Temple and Schur bounds for Fe₅ as a 5-site fragment of the triangular lattice

All 5 sites are Fe³⁺ (s = 5/2). H = Σ J Sᵢ·Sⱼ over 6 bonds (model values, cm⁻¹):
J = 24 on 3–4
J = 20 on 1–3, 2–3, 3–5
J = 10 on 2–4
J = 8 on 1–2
Bound E(S), the lowest energy of total spin S, and find the ground state's spin.

Bounds are rounded outwards (lower ones down, upper ones up), and the squared elements w and the terms of Schur's sum are rounded up. Errors and differences come from the printed numbers.

With S(…) summing spins, H is H₀ = 8 S(1,4)·S₂ + 20 S(1,2,4,5)·S₃ plus V = 2 S₂·S₄ + 4 S₃·S₄. If S(1,4), S(1,2,4) and S(1,2,4,5) have spins a, b and c, H₀ has Kambe's levels ε = −4 a(a+1) + 4 b(b+1) − 10 c(c+1) + 10 S(S+1) − 122.5. Piece by piece,
  2 S₄·S(2,3) ≥ −2×(5/2)×(5 + 1) = −30
  2 S₃·S₄ ≥ −2×(5/2)×(5/2 + 1) = −17.5
Pairs in several pieces get their full J: 2×2 = 4 on 3–4. So V ≥ −30 − 17.5 = −47.5.

By Weyl, a sector's nth level is at least its nth ε − 47.5; ρ is this bound for n = 2. Its first Kambe state has ⟨H⟩ = η ≥ E, where each bond of V adds J × projection factors × the dot product of the groups it joins. V's squared elements w to other states follow from 6j symbols, and only nonzero ones are listed. Temple gives E ≥ η − Σw/(ρ − η) if η < ρ. The Schur complement gives E ≥ L if L < ρ and Σ w/(ε − 47.5 − L) ≤ η − L.

S = 11/2, 100 multiplets: (a, b, c) = (5, 11/2, 8) at ε = −462, (4, 11/2, 8) at −422, (5, 13/2, 8) at −410, (3, 11/2, 8) at −390, …
  η = −462 + 2×(1/2)×(−3/2) + 4×(57/208)×(−45/2), between −488.16347 and −488.16346, and ρ = −469.5.
  To (4, 11/2, 8) at −422: w = (104×2 − 45×4)²×7/12168 < 0.45102
  To (5, 13/2, 8) at −410: w = 4²×151875/605696 < 4.012
  To (4, 13/2, 8) at −370: w = 4²×625/605696 < 0.01651
  To (5, 9/2, 7) at −346: w = 4²×119/64 = 29.75
  To (4, 9/2, 7) at −306: w = 4²×10829/5184 < 33.423
  To (5, 11/2, 7) at −302: w = 4²×92055/173056 < 8.5111
  To (4, 11/2, 7) at −262: w = 4²×595/36504 < 0.2608
  To (5, 13/2, 7) at −250: w = 4²×825/605696 < 0.021794
  To (4, 13/2, 7) at −210: w = 4²×275/49061376 < 0.000089684
  Temple: E ≥ −488.16347 − 76.446313684/18.66346 ≥ −492.260.
  Schur: L = −488.936 works, as 0.45102/19.436 + 4.012/31.436 + 0.01651/71.436 + 29.75/95.436 + 33.423/135.436 + 8.5111/139.436 + 0.2608/179.436 + 0.021794/191.436 + 0.000089684/231.436 ≤ 0.02321 + 0.12763 + 0.00024 + 0.31173 + 0.24679 + 0.06104 + 0.00146 + 0.00012 + 0.00001 = 0.77223 ≤ 0.77253.

S = 9/2, 115 multiplets: (a, b, c) = (5, 9/2, 7) at ε = −456, (4, 9/2, 7) at −416, (5, 11/2, 7) at −412, (3, 9/2, 7) at −384, …
  η = −456 + 2×(1/2)×(−7) + 4×(23/77)×(−20) = −37491/77, between −486.89611 and −486.8961, and ρ = −463.5.
  To (4, 9/2, 7) at −416: w = (77×2 − 40×4)²×13/13552 < 0.034534
  To (5, 11/2, 7) at −412: w = 4²×375/847 < 7.0839
  To (4, 11/2, 7) at −372: w = 4²×125/35574 < 0.056221
  To (5, 7/2, 6) at −352: w = 4²×15/8 = 30
  To (5, 9/2, 6) at −316: w = 4²×198375/308308 < 10.295
  To (4, 7/2, 6) at −312: w = 4²×15/8 = 30
  To (4, 9/2, 6) at −276: w = 4²×375/13552 < 0.44274
  To (5, 11/2, 6) at −272: w = 4²×135/44044 < 0.049042
  To (4, 11/2, 6) at −232: w = 4²×15/616616 < 0.00038923
  Temple: E ≥ −486.89611 − 77.96182623/23.3961 ≥ −490.229.
  Schur: L = −487.808 works, as 0.034534/24.308 + 7.0839/28.308 + 0.056221/68.308 + 30/88.308 + 10.295/124.308 + 30/128.308 + 0.44274/164.308 + 0.049042/168.308 + 0.00038923/208.308 ≤ 0.00143 + 0.25025 + 0.00083 + 0.33973 + 0.08282 + 0.23382 + 0.0027 + 0.0003 + 0.00001 = 0.91189 ≤ 0.91189.

S = 13/2, 79 multiplets: (a, b, c) = (5, 13/2, 9) at ε = −460, (4, 13/2, 9) at −420, (5, 15/2, 9) at −400, (5, 11/2, 8) at −332, …
  η = −460 + 2×(1/2)×5 + 4×(7/27)×(−25) = −12985/27, between −480.926 and −480.9259, and ρ = −467.5.
  To (4, 13/2, 9) at −420: w = (27×2 − 10×4)²×25/3888 < 1.261
  To (5, 15/2, 9) at −400: w = 4²×625/5832 < 1.715
  To (5, 11/2, 8) at −332: w = 4²×1425/952 < 23.95
  To (4, 11/2, 8) at −292: w = 4²×475/204 < 37.26
  To (5, 13/2, 8) at −280: w = 4²×23275/49572 < 7.513
  To (4, 13/2, 8) at −240: w = 4²×475/66096 < 0.115
  To (5, 15/2, 8) at −220: w = 4²×325/694008 < 0.007493
  Temple: E ≥ −480.926 − 71.821493/13.4259 ≥ −486.276.
  Schur: L = −481.612 works, as 1.261/14.112 + 1.715/34.112 + 23.95/102.112 + 37.26/142.112 + 7.513/154.112 + 0.115/194.112 + 0.007493/214.112 ≤ 0.0894 + 0.0503 + 0.2346 + 0.2622 + 0.0488 + 0.0006 + 0.0001 = 0.686 ≤ 0.686.

S = 7/2, 120 multiplets: (a, b, c) = (5, 7/2, 6) at ε = −442, (5, 9/2, 6) at −406, (4, 7/2, 6) at −402, (3, 7/2, 6) at −370, …
  η = −442 + 2×(1/2)×(−23/2) + 4×(37/108)×(−35/2) = −12892/27, between −477.48149 and −477.48148, and ρ = −453.5.
  To (5, 9/2, 6) at −406: w = 4²×15925/23328 < 10.923
  To (4, 7/2, 6) at −402: w = (54×2 − 35×4)²×1/729 < 1.4047
  To (4, 9/2, 6) at −366: w = 4²×175/23328 < 0.12003
  To (5, 5/2, 5) at −350: w = 4²×975/704 < 22.16
  To (5, 7/2, 5) at −322: w = 4²×444925/513216 < 13.871
  To (4, 5/2, 5) at −310: w = 4²×325/192 < 27.084
  To (5, 9/2, 5) at −286: w = 4²×3185/513216 < 0.099296
  To (4, 7/2, 5) at −282: w = 4²×325/8019 < 0.64846
  To (4, 9/2, 5) at −246: w = 4²×35/513216 < 0.0010912
  Temple: E ≥ −477.48149 − 76.3115772/23.98148 ≥ −480.664.
  Schur: L = −478.596 works, as 10.923/25.096 + 1.4047/29.096 + 0.12003/65.096 + 22.16/81.096 + 13.871/109.096 + 27.084/121.096 + 0.099296/145.096 + 0.64846/149.096 + 0.0010912/185.096 ≤ 0.43525 + 0.04828 + 0.00185 + 0.27326 + 0.12715 + 0.22366 + 0.00069 + 0.00435 + 0.00001 = 1.1145 ≤ 1.11451.

Diagonalization certifies −488.74819 ≤ E(11/2) ≤ −488.74818. Errors from that upper end, relative to η − E ≈ −488.16346 + 488.74818 = 0.58472, with Schur and Ritz keeping the lowest Kambe states exactly:
  Weyl: ≥ −509.5 (3549%)
  Temple: ≥ −492.260 (601%)
  1 state: ≥ −488.936 (32%), ≤ −488.16346 (100%)
  2 states: ≥ −488.932 (31%), ≤ −488.172 (98.5%)
  3 states: ≥ −488.866 (20%), ≤ −488.244 (86%)
  5 states: ≥ −488.866 (20%), ≤ −488.244 (86%)
  9 states: ≥ −488.74910 (0.16%), ≤ −488.7428 (0.92%)
  16 states: ≥ −488.74849 (0.053%), ≤ −488.7460 (0.37%)

For other spins Weyl gives E(15/2) ≥ −497.5 from (5, 15/2, 10), E(5/2) ≥ −467.5 from (5, 5/2, 5), E(3/2) ≥ −417.5 from (5, 5/2, 4), and no less for the rest. Schur improves that to E(15/2) ≥ −465.45. So S = 11/2 is lowest, by between −487.808 + 488.74818 = 0.94018 and −486.8961 + 488.74819 = 1.85209 cm⁻¹.